Casimir inequalities for a spin-½ Heisenberg strip with four sites, one triangle and one pentagon per cell

Each cell n ∈ ℤ has spins aₙ, bₙ, cₙ and dₙ of length ½ (ħ = 1), and

H = Σₙ [2 (aₙ·bₙ + dₙ·bₙ₊₁) + aₙ·cₙ + aₙ·aₙ₊₁ + bₙ·aₙ₊₁ + cₙ·dₙ].

Bound the ground-state energy per cell, e, in exact rationals by adding angular momenta.

Bounds and percentage ranges are rounded outwards (lower ends down, upper ends up). The gap and percentages come from the printed bounds.

Averaged over n, let x = ⟨aₙ·bₙ⟩, y = ⟨aₙ·cₙ⟩, z = ⟨aₙ·aₙ₊₁⟩, u = ⟨bₙ·aₙ₊₁⟩, v = ⟨cₙ·dₙ⟩ and w = ⟨dₙ·bₙ₊₁⟩, so that e = 2x + y + z + u + v + 2w. A block here is two groups of spins, with one coupling inside each and one between them. The pairs in a group of total length A add up to [A(A + 1) − Σs(s + 1)]/2, and groups of lengths A ≥ B have a scalar product in [−B(A + 1), AB]. A block's lowest level is a linear inequality on the means, and a linear program combines these.

Single bonds give x ≥ −3/4, y ≥ −3/4, z ≥ −3/4, u ≥ −3/4, v ≥ −3/4 and w ≥ −3/4, so e ≥ −3/2 − 3/4 − 3/4 − 3/4 − 3/4 − 3/2 = −6.

Blocks of three spins:
- (a₁ + b₁ + a₂)² ≥ 3/4 (spin ½ or more) puts its three pairs' sum at or above (3/4 − 3×3/4)/2, so x + z + u ≥ −3/4 (the last optimum had −9/4).
- b₂·(d₁ + a₂) ≥ −½×(1 + 1), so x + w ≥ −1 (was −3/2).
- c₁·(a₁ + d₁) ≥ −½×(1 + 1), so y + v ≥ −1 (was −3/2).
Then e = (x + z + u) + (x + w) + (y + v) + w ≥ −3/4 − 1 − 1 − 3/4 = −7/2 = −3.5. An optimal point is x = −1/4, y = −3/4, z = −1/4, u = −1/4, v = −1/4, w = −3/4. Such blocks of four, five or six gain nothing in x, y, z, u, v and w alone.

Bring in the uncoupled p = ⟨dₙ·aₙ₊₁⟩, q = ⟨aₙ·dₙ⟩ and r = ⟨dₙ·aₙ₊₂⟩, which must cancel in the end:
- With d₁ + a₂ + a₃ of length ½ or 3/2, 3 b₂·(d₁ + a₂ + a₃) + d₁·a₂ + d₁·a₃ + a₂·a₃ is at least −9/4 − 3/4 = −3 or −15/4 + 3/4 = −3, so 3x + z + 3u + 3w + p + r ≥ −3.
- (d₁ + a₂ + b₂)² ≥ 3/4 (spin ½ or more) puts its three pairs' sum at or above (3/4 − 3×3/4)/2, so x + w + p ≥ −3/4.
- (a₁ + c₁ + d₁)² ≥ 3/4 (spin ½ or more) puts its three pairs' sum at or above (3/4 − 3×3/4)/2, so y + v + q ≥ −3/4.
- With a₁ + a₂ of length 0 or 1, −2 d₁·(a₁ + a₂) + a₁·a₂ is at least 0 − 3/4 = −3/4 or −1 + 1/4 = −3/4, so z − 2p − 2q ≥ −3/4.
- With a₂ + a₃ of length 0 or 1, −2 d₁·(a₂ + a₃) + a₂·a₃ is at least 0 − 3/4 = −3/4 or −1 + 1/4 = −3/4, so z − 2p − 2r ≥ −3/4.
Then e = (1/3)(3x + z + 3u + 3w + p + r) + (x + w + p) + (y + v + q) + (1/2)(z − 2p − 2q) + (1/6)(z − 2p − 2r) ≥ −1 − 3/4 − 3/4 − 3/8 − 1/8 = −3. An optimal point is x = −5/12, y = −1/4, z = −5/12, u = 1/12, v = −5/12, w = −7/12, p = 1/4, q = −1/12, r = −1/12.

All two-group blocks of up to six among nine consecutive spins (ordered a₁, b₁, c₁, d₁, a₂, …), with 32 unknowns, stay at −3. The uncoupled p, q and r were picked with hindsight, by trying subsets of the means in this program's certificate.

From above, take products of blocks in which two groups at full length are coupled to their least total spin. The projection theorem gives the moments, and a bond between blocks has their product. Periods of 1 and 2 cells were searched.
- Single spins, repeated every cell: point a₁, d₁ up and b₁, c₁ down. Then x = −1/4, y = −1/4, z = 1/4, u = −1/4, v = −1/4 and w = −1/4, so e ≤ −3/2 = −1.5.
- Pairs, repeated every cell: couple a₁ with b₁ to a singlet, so that ⟨a₁·b₁⟩ = −3/4; likewise c₁ with d₁. Then x = −3/4, y = 0, z = 0, u = 0, v = −3/4 and w = 0, so e ≤ −9/4 = −2.25.
- Up to five spins, repeated every cell: couple c₁ + b₂ (spin 1) with d₁ + a₂ (spin 1) to a singlet, so that, for example, ⟨c₁·d₁⟩ = −1/2. Then x = −1/2, y = 0, z = 0, u = 0, v = −1/2 and w = −1/2, so e ≤ −5/2 = −2.5.

Numerically, locally translation-invariant density matrices on 11 spins certify e ≥ −2.743 (0.8 s for the best cluster tried), and a matrix-product state of bond dimension 32 certifies e ≤ −2.714 (1 s). The gap between the rational bounds −3 and −5/2 is 0.500, about 18% of |e| ≈ 2.714. By the numerical bounds, the rational lower bound's own error is 51 to 58% of that gap.

The matrix-product state has x = −0.4927, y = −0.3711, z = 0.0862, u = −0.1405, v = −0.4441, w = −0.4298, p = 0.2075, q = 0.1433 and r = 0.0972 (uncertified). Its excess over −3 is the sum of each inequality's slack times its multiplier:

inequality | slack | multiplier | product
3x + z + 3u + 3w + p + r ≥ −3 | 0.2019 | 1/3 | 0.0673
x + w + p ≥ −3/4 | 0.0350 | 1 | 0.0350
y + v + q ≥ −3/4 | 0.0781 | 1 | 0.0781
z − 2p − 2q ≥ −3/4 | 0.1346 | 1/2 | 0.0673
z − 2p − 2r ≥ −3/4 | 0.2268 | 1/6 | 0.0378

These products, from the rounded means, add up to 0.2855.

With coupling J on the x and w bonds, e = Jx + y + z + u + v + Jw. Keep to coupled pairs. Other blocks then matter too:
- a₂·(a₁ + b₁) ≥ −½×(1 + 1), so z + u ≥ −1.
- b₂·(d₁ + a₃) ≥ −½×(1 + 1), so u + w ≥ −1.
- a₂·(a₁ + b₁ + a₃) ≥ −½×(3/2 + 1), so 2z + u ≥ −5/4.
- d₁·(c₁ + b₂) ≥ −½×(1 + 1), so v + w ≥ −1.
- a₂·(a₁ + b₁ + c₂) ≥ −½×(3/2 + 1), so y + z + u ≥ −5/4.

J | optimal x, y, z, u, v, w | e ≥
0 to 1/2 | 1/4, −1/4, −1/4, −3/4, −3/4, −1/4 | −2
1/2 to 4 | −1/4, −3/4, −1/4, −1/4, −1/4, −3/4 | −3/2 − J